An electron in a nanocrystal of cubic symmetry with 18 facets

In nm, the crystal is cut out by x ≤ 4 and x + y ≤ 5, with their images under every permutation and sign change of x, y and z. Bound the lowest eigenvalue λ of the continuum −∇² with hard walls, and the confinement energy 38.1λ/m meV for an effective mass of m = 0.04 electron masses.

Bounds are rounded outwards (lower ones down, upper ones up). Gaps, percentages and energies in meV come from the printed bounds.

facet | copies | corners | area | distance from (0, 0, 0) | copies×area/distance
x = 4 | 6 | (4, −1, −1), (4, 1, −1), (4, 1, 1), (4, −1, 1) | 4 | 4 | 6
x + y = 5 | 12 | (4, 1, −1), (5/2, 5/2, −5/2), (1, 4, −1), (1, 4, 1), (5/2, 5/2, 5/2), (4, 1, 1) | 21√2/2 | 5√2/2 | 252/5

The volume is 32 + 210 = 242, and a ball of that volume has a lower level (Faber–Krahn), so λ ≥ 0.6604. A trial state that is constant on scaled copies of the surface gives λ ≤ π²Σ(area/distance)/(3×volume) ≈ π²×56.400/(3×242.00), at most 0.7668.

The section at height z or −z has the area S = 46 for 0 ≤ z ≤ 1, 50 − 4z² for 1 ≤ z ≤ 5/2 and 100 − 40z + 4z² for 5/2 ≤ z ≤ 4. By Faber–Krahn in the plane it costs at least V = (2.4048255…)²π/S, so the lowest level of −f″ + Vf is a lower bound. With each slab's least V, integrate −f″ + Vf = 0.608f downwards from f(4) = 0:

down to z | largest S | V ≥ | −f′/f
3.75 | 6.250 | 2.90 | 4.19
3.5 | 9.000 | 2.01 | 2.24
3.25 | 12.25 | 1.48 | 1.59
3 | 16.00 | 1.13 | 1.23
2.75 | 20.25 | 0.897 | 0.998
2.5 | 25.00 | 0.726 | 0.823
2.25 | 29.75 | 0.610 | 0.683
2 | 34.00 | 0.534 | 0.567
1.75 | 37.75 | 0.481 | 0.469
1.5 | 41.00 | 0.443 | 0.382
1.25 | 43.75 | 0.415 | 0.305
1 | 46.00 | 0.394 | 0.233
0.75 | 46.00 | 0.394 | 0.169
0.5 | 46.00 | 0.394 | 0.111
0.25 | 46.00 | 0.394 | 0.056
0 | 46.00 | 0.394 | 0.0019

With no node and f still growing at the middle, λ ≥ 0.608. Among states even under x → −x, y → −y and z → −z, Liu's Crouzeix–Raviart bound (10642 faces) puts the first two levels above 0.651 and 1.91. Given the second, Lehmann–Goerisch turns each Ritz upper bound into a lower one, here with polynomials on 120 tetrahedra:

degree | functions | lower | upper | gap/upper | time
2 | 169 | 0.6804 | 0.6903 | 1.4% | 20 ms
3 | 558 | 0.68378 | 0.68421 | 0.063% | 60 ms
4 | 1310 | 0.68392 | 0.68403 | 0.016% | 0.1 s
6 | 4383 | 0.683964 | 0.683979 | 0.0022% | 0.9 s

With 0.683964 ≤ λ ≤ 0.683979, the energy is 651.475 to 651.490 meV, of which Faber–Krahn proves 97% and the slices 89%. The lowest level that is odd under x → −x lies in [1.39432, 1.39466], by the same method, so it is 676.59 to 676.94 meV higher.